Quantum Max Cut on a graph with 7 vertices and 12 edges

On 7 qubits, hᵢⱼ = (1 − SWAPᵢⱼ)/2 projects on a singlet. Bound the top eigenvalue λ of Σ hᵢⱼ over the 12 edges 1–2, 1–4, 2–3, 2–4, 2–5, 3–4, 3–6, 4–5, 4–6, 4–7, 5–6, 6–7.

Bounds are rounded outwards (lower ones down, upper ones up). Percentages come from the printed bounds, and the share of λ that the matching achieves is rounded down.

Any state's score bounds λ from below. A maximum cut, {1,3,5,7} | {2,4,6}, misses 2–4, 4–6, and scores 10/2 as a product state. Singlets on the matching 2–5, 3–6, 4–7 leave 1/4 on the other edges, and score 3 + 9/4 = 5.25.

From above, a star of d edges has Σh ≤ (d+1)/2, so the positive parts of 2⟨h⟩ − 1 form a fractional matching. Its dual, yᵢ + yⱼ ≥ 1 with y = 1 on {2,4,6} (0 elsewhere), gives λ ≤ (12 + 3)/2 = 7.5.

Squares of Hermitian operators are nonnegative, and expand by h² = h and {hᵢⱼ, hᵢₖ} = (hᵢⱼ + hᵢₖ − hⱼₖ)/2. Images are under the 4 symmetries generated by (3 5) and (1 7)(2 6).
  (2 − (h₁₂ + h₂₃ + h₂₄ + h₂₅))² = 4 − 1.5(h₁₂ + h₂₃ + h₂₄ + h₂₅) − 0.5(h₁₃ + h₁₄ + h₁₅ + h₃₄ + h₃₅ + h₄₅), weight 58, 2 images
  (4 − 2(h₁₄ + h₄₇) − (h₃₄ + h₄₅))² = 16 − 8(h₁₄ + h₄₇) − 4.5(h₃₄ + h₄₅) − (h₁₃ + h₁₅ + h₃₇ + h₅₇) − 2h₁₇ − 0.5h₃₅, weight 2
  (9 − 5(h₁₄ + h₄₇) − 2(h₃₄ + h₄₅))² = 81 − 42.5(h₁₄ + h₄₇) − 20(h₃₄ + h₄₅) − 5(h₁₃ + h₁₅ + h₃₇ + h₅₇) − 12.5h₁₇ − 2h₃₅, weight 1
The weighted sum is ≥ 0, with constant 2×58×4 + 2×16 + 81 = 577. Dropping non-edges, each coefficient of −h should reach 87:
  1–2, 6–7: 58×1.5 = 87
  1–4, 4–7: 58×0.5 + 2×8 + 42.5 = 87.5
  2–3, 2–5, 3–6, 5–6: 58×1.5 = 87
  2–4, 4–6: 58×1.5 = 87
  3–4, 4–5: 2×58×0.5 + 2×4.5 + 20 = 87
So λ ≤ 577/87 < 6.6322.

Diagonalization certifies 6.45127 ≤ λ ≤ 6.45128. Measured from the lower end, the stars are 16% off and these squares 2.8%. At level k of a hierarchy, a semidefinite program finds the best sum of squares of degree-k polynomials in Paulis or swaps:
  Pauli level 1 (10 moments): λ ≤ 9.0001, 40% off
  swap level 1 (47 moments): λ ≤ 6.4638, 0.19% off
  Pauli level 2 (47 moments): λ ≤ 6.45211, 0.013% off
  swap level 2 (81 moments, 0.5 s): λ ≤ 6.45128, <0.001% off

Uncertified ⟨h⟩ at swap level 1 (in brackets, the top eigenstate), for one edge of each symmetry class: 0.68 (0.69) on 1–2, 0.65 (0.65) on 1–4, 0.65 (0.65) on 2–3, 0.03 (0.03) on 2–4, 0.57 (0.58) on 3–4.

Total spin 7/2 scores 0. For each lower total spin S, the top eigenvalue, and its bound from swap level 1 with ⟨hS²⟩ = S(S+1)⟨h⟩ imposed:
  S = 5/2, irrep [6,1], dimension 7 − 1 = 6: 3.5; bound 3.501
  S = 3/2, irrep [5,2], dimension 21 − 7 = 14: x/2 ≈ 5.366, where x² − 18x + 78 = 0; bound 5.367
  S = 1/2, irrep [4,3], dimension 35 − 21 = 14: x/2 ≈ 6.451, where x⁴ − 38x³ + 530x² − 3214x + 7145 = 0; bound 6.463
Only S = 1/2 has a bound reaching λ.

By the printed squares alone, the matching achieves 5.25/6.6322 ≥ 79.1% of λ.